Ground state of a quantum tree with five Dirichlet ends

The wires are BD, CF, DG, FH, GI, AO, BO, DO, FO, GO of length 1; AB, AC, CE of length 2. On each, the Hamiltonian is −d²/dx². At an end marked O, ψ = 0. At the vertices A to I, ψ is continuous and its outgoing slopes add up to zero. Bound the lowest level λ₁.

Bounds are rounded outwards (lower ones down, upper ones up), and the tabulated energies are rounded up. Gaps come from the printed bounds.

The total length is 16, and cutting CE, FH or GI would isolate a part from O, so rearrangement onto an interval with one free end gives λ₁ ≥ π²/1024 ≥ 0.00963.

The torsion function w solves −w″ = 1. Its vertex values, named after the vertices, obey Σ(own − neighbour's)/ℓ = Σℓ/2, summed over a vertex's wires, of lengths ℓ:

4A − B − C = 5
−A + 5B − 2D = 4
−A + 4C − E − 2F = 5
−2B + 6D − 2G = 3
−C + E = 2
−2C + 6F − 2H = 3
−2D + 6G − 2I = 3
−2F + 2H = 1
−2G + 2I = 1

So (A, B, C, D, E, F, G, H, I) = (918, 610, 1692, 518, 2240, 1120, 533, 1257, 670)/274.

wire | ℓ | w, with x from the first end | maximum | ∫w | ∫w²
AB | 2 | 459/137 + 60x/137 − x²/2 | 3.446 at x = 60/137 | 6.24 | 19.74
AC | 2 | 459/137 + 661x/274 − x²/2 | 6.175 at C | 10.19 | 53.31
BD | 1 | 305/137 + 45x/274 − x²/2 | 2.240 at x = 45/274 | 2.14 | 4.60
CE | 2 | 846/137 + 2x − x²/2 | 8.175 at E | 15.02 | 113.47
CF | 1 | 846/137 − 435x/274 − x²/2 | 6.175 at C | 5.21 | 27.56
DG | 1 | 259/137 + 76x/137 − x²/2 | 2.044 at x = 76/137 | 2.00 | 4.01
FH | 1 | 560/137 + x − x²/2 | 4.588 at H | 4.42 | 19.57
GI | 1 | 533/274 + x − x²/2 | 2.445 at I | 2.28 | 5.21
AO | 1 | 459/137 − 781x/274 − x²/2 | 3.350 at A | 1.76 | 4.03
BO | 1 | 305/137 − 473x/274 − x²/2 | 2.226 at B | 1.20 | 1.85
DO | 1 | 259/137 − 381x/274 − x²/2 | 1.891 at D | 1.03 | 1.36
FO | 1 | 560/137 − 983x/274 − x²/2 | 4.088 at F | 2.13 | 5.92
GO | 1 | 533/274 − 198x/137 − x²/2 | 1.945 at G | 1.06 | 1.43

For a positive function, the least value of −w″/w is a lower bound (Barta), so λ₁ ≥ 1/max w ≥ 0.1223. As a trial state, w gives λ₁ ≤ ∫w/∫w² ≈ 54.68/262.1, at most 0.2087.

Grounding one more vertex (ψ = 0 there) gives a lowest level of at most λ₂. The new torsion function peaks at 13/2 for A, 55/7 for B, 2.367 for C, 266/33 for D, 3.420 for E, 140/27 for F, 8.129 for G, 6.696 for H and 8.153 for I. With C grounded it has A = 135/79, B = 145/79, D = 137/79, E = 2, F = 1, G = 295/158, H = 3/2, I = 187/79 and peaks at I, so Barta gives λ₂ ≥ 0.422.

With more digits, the energy of w is 54.676/262.05 ≈ 0.20865, and its variance is 16/262.05 − 0.20865² ≈ 0.01752. Temple's bound is 0.20865 − 0.01752/(0.422 − 0.20865), so λ₁ ≥ 0.1265, above Barta's 0.1223. Each further step solves −v″ = w and replaces w by v. The table gives its energy and variance, and Temple's bound both with λ₂ ≥ 0.422 and with λ₂ ≥ 0.558, which an exact count of levels proves.

step | upper | variance | lower, with 0.422 | with 0.558 | smaller gap/upper | time so far
1 | 0.20865 | 0.01752 | 0.1265 | 0.1584 | 24% | <1 ms
2 | 0.1815 | 0.00121 | 0.1764 | 0.1782 | 1.8% | 2 ms
3 | 0.17864 | 0.000123 | 0.17813 | 0.17831 | 0.18% | 4 ms
4 | 0.1783466 | 1.24×10⁻⁵ | 0.178295 | 0.178313 | 0.019% | 6 ms